An expectation value from energy bounds for a quartic potential in three dimensions

(a) A particle in three dimensions has H = −∇² + V with V = 9r⁴ (ħ²/2m = 1). E₀ is its lowest energy. Enclose ⟨r⟩₀, the average in the eigenstate of energy E₀.
(b) E₀ is its lowest energy with angular momentum ℓ = 1. The rest is as in (a).

Bounds are rounded outwards (lower ones down, upper ones up). Gaps and percentages come from the rounded numbers as printed.

(a) The ground state has no node, so work among radial states. Here ∇²ψ = ψ″ + 2ψ′/r, with weight r².

If H + λO ≥ e, then E₀ + λ⟨O⟩₀ ≥ e. With an upper bound on E₀, each sign of λ bounds ⟨O⟩₀ from one side. Here O = r. Take ψ = (1 + 4r²/3)φ with φ = e^(−5r²/2), so that ψ′/φ = −20r³/3 − 7r/3. Averaging over the normalized φ², ⟨rⁿ⁺²⟩/⟨rⁿ⟩ = (n + 3)/10, so ⟨r²⟩ = 3/10, ⟨r⁴⟩ = 3/20, ⟨r⁶⟩ = 21/200 and ⟨r⁸⟩ = 189/2000. Then
  norm = ⟨16r⁴/9 + 8r²/3 + 1⟩ = 4/15 + 4/5 + 1 = 31/15
  kinetic = ⟨400r⁶/9 + 280r⁴/9 + 49r²/9⟩ = 14/3 + 14/3 + 49/30 = 329/30
  potential = ⟨16r⁸ + 24r⁶ + 9r⁴⟩ = 189/125 + 63/25 + 27/20 = 2691/500
and E₀ ≤ (329/30 + 2691/500)/(31/15) = 24523/3100 < 7.911. That decimal is used below.

For real W(r), integrating ‖ψ′ + Wψ‖² by parts gives H = A†A + U, with A = d/dr + W and U = V + div W − W², where div W = W′ + 2W/r (it is enough to treat ψ that vanish near r = 0). As A†A ≥ 0, H ≥ inf U, and a number lies under U if the difference can be written with no negative term.

With λ = 5, V becomes 9r⁴ + 5r. For W = 7r/2,
  div W = 21/2 and W² = 49r²/4
  U = 9r⁴ − 49r²/4 + 5r + 21/2
  U − 507/50 = 9r⁴ − 49r²/4 + 5r + 9/25 = r(r − 7/10)²(9r + 63/5) + (49/50)(r − 3/5)² + r/500 + 9/1250 ≥ 0
so H + 5O ≥ 507/50 = 10.14. Hence ⟨O⟩₀ ≥ (507/50 − 7.911)/5 = 2229/5000 > 0.445.

With λ = −5, V becomes 9r⁴ − 5r. For W = 5r²/2 + 31r/40 + 3/16,
  div W = 10r + 93/40 + 3/(8r) and W² = 25r⁴/4 + 31r³/8 + 2461r²/1600 + 93r/320 + 9/256
  U = 11r⁴/4 − 31r³/8 − 2461r²/1600 + 1507r/320 + 2931/1280 + 3/(8r)
  r(U − 467/100) = 11r⁵/4 − 31r⁴/8 − 2461r³/1600 + 1507r²/320 − 15233r/6400 + 3/8 = (r − 7/8)²[(11/4)r(r − 1/3)² + (133/48)(r − 5/12)² + 29r/57600 + 463/86400] + 75r/16384 + 1063/409600 ≥ 0
so H − 5O ≥ 467/100 = 4.67. Hence ⟨O⟩₀ ≤ (467/100 − 7.911)/(−5) = 3241/5000 < 0.649.

So 0.445 ≤ ⟨r⟩₀ ≤ 0.649, a gap of 84% of the observable's standard deviation (0.242). Numerically (uncertified) ⟨r⟩₀ ≈ 0.6122. On the same scale the lower bound misses it by 69%, and the upper by 15%.

(b) Writing ψ = rYf(r), with Y a spherical harmonic, makes f a radial function in 5 dimensions, with ∇²f = f″ + 4f′/r and weight r⁴.

Take f = (1 + 3r²/2)φ with φ = e^(−21r²/8), so that f′/φ = −63r³/8 − 9r/4. Averaging over the normalized φ², ⟨rⁿ⁺²⟩/⟨rⁿ⟩ = 2(n + 5)/21, so ⟨r²⟩ = 10/21, ⟨r⁴⟩ = 20/63, ⟨r⁶⟩ = 40/147 and ⟨r⁸⟩ = 880/3087. Then
  norm = ⟨9r⁴/4 + 3r² + 1⟩ = 5/7 + 10/7 + 1 = 22/7
  kinetic = ⟨3969r⁶/64 + 567r⁴/16 + 81r²/16⟩ = 135/8 + 45/4 + 135/56 = 855/28
  potential = ⟨81r⁸/4 + 27r⁶ + 9r⁴⟩ = 1980/343 + 360/49 + 20/7 = 5480/343
and E₀ ≤ (855/28 + 5480/343)/(22/7) = 63815/4312 < 14.800. That decimal is used below.

For real W(r), integrating ‖f′ + Wf‖² by parts gives H = A†A + U, with A = d/dr + W and U = V + div W − W², where div W = W′ + 4W/r (it is enough to treat f that vanish near r = 0).

With λ = 4, V becomes 9r⁴ + 4r. For W = 52r²/25 + 44r/25 + 11/25,
  div W = 312r/25 + 44/5 + 44/(25r) and W² = 2704r⁴/625 + 4576r³/625 + 616r²/125 + 968r/625 + 121/625
  U = 2921r⁴/625 − 4576r³/625 − 616r²/125 + 9332r/625 + 5379/625 + 44/(25r)
  r(U − 1328/75) = 2921r⁵/625 − 4576r⁴/625 − 616r³/125 + 9332r²/625 − 17063r/1875 + 44/25 = (r − 1)²[(r − 1/2)²(2921r/625 + 29597/4440) + (3381/185000)(r − 95/42)²] + 28r⁴/1875 ≥ 0
so H + 4O ≥ 1328/75 > 17.706. Hence ⟨O⟩₀ ≥ (1328/75 − 14.8)/4 = 109/150 > 0.726.

With λ = −4, V becomes 9r⁴ − 4r. For W = 47r²/16 + 15/16,
  div W = 141r/8 + 15/(4r) and W² = 2209r⁴/256 + 705r²/128 + 225/256
  U = 95r⁴/256 − 705r²/128 + 109r/8 − 225/256 + 15/(4r)
  r(U − 113/10) = 95r⁵/256 − 705r³/128 + 109r²/8 − 15589r/1280 + 15/4 = (r − 4/5)²[(r − 2)²(95r/256 + 5/64) + 2(r − 3/2)² + 21r/640 + 13/50] + (1/2)(r − 1)² + 39r/6400 + 9/2500 ≥ 0
so H − 4O ≥ 113/10 = 11.3. Hence ⟨O⟩₀ ≤ (113/10 − 14.8)/(−4) = 7/8 = 0.875.

So 0.726 ≤ ⟨r⟩₀ ≤ 0.875, a gap of 65% of the observable's standard deviation (0.230). Numerically (uncertified) ⟨r⟩₀ ≈ 0.7669. On the same scale the lower bound misses it by 18%, and the upper by 47%.